A moment bootstrap for the attractive Hubbard model on the diamond chain at n = 1

Spin-½ electrons move on an infinite one-dimensional lattice with sites A, B and C in each cell. Each cell's bonds, with the far end's cell offset in brackets, are A–B, A–C, B–A(1), C–A(1). Coordination numbers are 4 for A, and 2 for B and C.

  H = −Σ_bonds t T_ij + Σ_sites (U/2) q_i²,

with T_ij = Σ_σ (c†_iσ c_jσ + h.c.) and q_i = n_i − 1. Here t = 1 and U = −2. There is n = 1 electron per site, and e is the ground-state energy per site. Which families of operators raise the lower bound on e most?

Bounds on e are rounded outwards (lower ones down, upper ones up). Gaps and percentages come from the rounded bounds.

For any operators O_a, the matrix ⟨O_a† O_b⟩ is positive semidefinite. The expectation values (moments) of a ground state averaged over the symmetries of H, particle–hole included, obey this. So the least energy of all symmetric moments that do, and that have the given density, is a lower bound, which a sum of squares certifies. Sites are named by position, so B1 is site B of cell 1. The equations of motion
  [c↑(A1), H] = −[c↑(B0) + c↑(C0) + c↑(B1) + c↑(C1)] − 2(n↓(A1) − ½) c↑(A1),
  [c↑(B0), H] = −[c↑(A0) + c↑(A1)] − 2(n↓(B0) − ½) c↑(B0)
suggest which O to try.

Positive density matrices on single bonds, kept throughout, give e ≥ −3.21314. At that optimum the amplitudes g = ⟨c†_i↑ c_j↑⟩ around site A have Σg² = 4 × 0.4914² ≈ 0.966, above Pauli's limit ⟨n↑⟩(1 − ⟨n↑⟩) = 0.500 × 0.500 ≈ 0.250. Operators are taken from windows: those of radius 0 to 7, counted in bonds, around the site B0 hold 1, 3, 8, 10, 14, 16, 20 and 22 sites. Taking as O every c_i and c†_i in the largest window gives −2.15391. That optimum has Σg² = 4 × 0.2265² ≈ 0.205. The site is empty, spin up, spin down or doubly occupied with probabilities 0.473, 0.027, 0.027 and 0.473, for which Cauchy–Schwarz allows 0.027(√0.473 + √0.473)² ≈ 0.051, so no state has these moments. Adding b_iσ = (2n_i,−σ − 1)c_iσ gives −1.93613. With windows of radius 0, 1, 2, 3, 5 and 7 this bound is −3.21314, −2.51444, −1.97476, −1.95095, −1.93900 and −1.93613.

Upper bounds come from trial states. Uncorrelated sites, filled at random so as to minimize just the on-site terms, have energy −1. A BCS state (on-site pair amplitudes up to 0.34) gives e ≤ −1.82378. Matrix-product states of bond dimension 16, 40 and 100 give e ≤ −1.82906, −1.84558 and −1.84940. A gap is the distance from a lower bound to −1.84940, relative to the energy −1 + 1.84940 = 0.84940 gained over the uncorrelated sites.

Each round now tries every remaining family and keeps the best. One-site operators fill the window of radius 5, and the others that of radius 4, which has 16 bonds. Here a pair i, j is a bond; l is two bonds from i; S is the spin. Adjoints and all spin components are included. The 4-site ρ is the density matrix of the sites A0 B0 C0 A1. A ground state also has ⟨[H, O]⟩ = 0, which is tried for number-conserving O of low degree whose equation needs no new moments. Each entry is the rise of the rounded lower bound, in percent of the distance 0.08673 from −1.93613 to the upper bound, and 0 stands for anything under 0.05.
family | new moments at first | round 1 | round 2 | round 3 | round 4 | round 5 | round 6
{n_i, n_i², S_i, c†_i c_j} | 156 | 0 | 4.9 | 0.1 | 0 | 0.4 | 0
{c_i c_i, c_i c_j} | 60 | 0 | 0.5 | 0.1 | 0 | 0 | 0
q_i c_j | 89 | 8.4 | 11.0 | 4.1 | 1.3 | 8.6 | kept
S_i c_j | 112 | 12.9 | 16.8 | kept | kept | kept | kept
c†_i c_j c_j | 89 | 8.3 | 10.7 | 5.1 | 2.1 | kept | kept
S_i S_j | 58 | 0 | 0 | 0 | 0 | 0 | 0
q_i q_j | 25 | 0 | 0 | 0 | 0 | 0 | 0
S_i b_j | 112 | 8.4 | 14.7 | 5.4 | kept | kept | kept
q_i c_l | 125 | 19.0 | 3.5 | 1.0 | 0.8 | 3.1 | 0.5
S_i S_l | 118 | 0 | 0 | 0 | 0 | 0 | 0
4-site ρ | 156 | 42.1 | kept | kept | kept | kept | kept
⟨[H, O]⟩ = 0 | 0 | no equations | 0.1 | 0 | 0.1 | 0.8 | 1.3
Once c†_i c_j c_j is in, the gain from q_i c_j grows from 1.3% to 8.6%. Most of what q_i c_l offered in round 1 is also supplied by 4-site ρ.

In the ladder each row adds to those above it. The last columns are some uncertified means at one optimum. Sums and limits use their unrounded values.
added | moments | largest matrix | seconds for this solve alone | lower bound | gap | q_i² on A | q_i² on B and C | T_ij | S_i·S_j | Σg² | its Cauchy–Schwarz limit
bonds only | 8 | 4 | <0.1 | −3.21314 | 161% | 0.592 | 0.592 | 1.966 | −0.306 | 0.966 | 0.242
c_i | 14 | 22 | <0.1 | −2.15391 | 36% | 0.946 | 0.946 | 0.906 | −0.041 | 0.205 | 0.051
b_i | 40 | 44 | <0.1 | −1.93613 | 10% | 0.670 | 0.835 | 0.867 | −0.086 | 0.188 | 0.221
4-site ρ | 196 | 44 | 0.2 | −1.89963 | 5.9% | 0.689 | 0.792 | 0.857 | −0.080 | 0.183 | 0.214
S_i c_j | 298 | 76 | 0.3 | −1.88508 | 4.2% | 0.672 | 0.784 | 0.854 | −0.056 | 0.182 | 0.220
S_i b_j | 486 | 108 | 0.7 | −1.88038 | 3.6% | 0.657 | 0.779 | 0.856 | −0.057 | 0.183 | 0.225
c†_i c_j c_j | 656 | 140 | 1 | −1.87854 | 3.4% | 0.653 | 0.779 | 0.856 | −0.057 | 0.183 | 0.227
q_i c_j | 866 | 172 | 2 | −1.87108 | 2.6% | 0.636 | 0.769 | 0.860 | −0.059 | 0.185 | 0.232
⟨[H, O]⟩ = 0 | 866 | 172 | 2 | −1.86995 | 2.4% | 0.629 | 0.766 | 0.862 | −0.060 | 0.186 | 0.233
all the others at once | 1963 | 220 | 8 | −1.86969 | 2.4% | 0.629 | 0.766 | 0.862 | −0.060 | 0.186 | 0.233
A spin with four neighbours has Σ_j S_i·S_j ≥ −1.5. In the row 'c_i', site A holds a spin with probability 0.054, which allows −0.081, yet the sum is −0.163. The later rows respect this to 0.01 at that site.

From the bound −1.86995 after round 6, leaving out c_i costs 0.09239; b_i costs 0.02912; 4-site ρ costs 0.01002; c†_i c_j c_j costs 0.00923; q_i c_j costs 0.00791; S_i c_j costs 0.00551; ⟨[H, O]⟩ = 0 costs 0.00113; S_i b_j costs 0.00054.

The gap 0.02029 of the best bound splits among the terms of H by the difference of their uncertified means:
term | coefficient per site | mean in the bound | in the best trial state | part of the gap
q_i² on A | −1/3 | 0.6290 | 0.6184 | 0.0035
q_i² on B and C | −2/3 | 0.7656 | 0.7596 | 0.0040
T_ij | −4/3 | 0.8622 | 0.8527 | 0.0127
These approximate parts add up to 0.0202.

Result: −1.86969 ≤ e ≤ −1.84940, a gap of 2.4%. The best mean-field energy found, −1.82378, is too high by 0.02562 to 0.04591.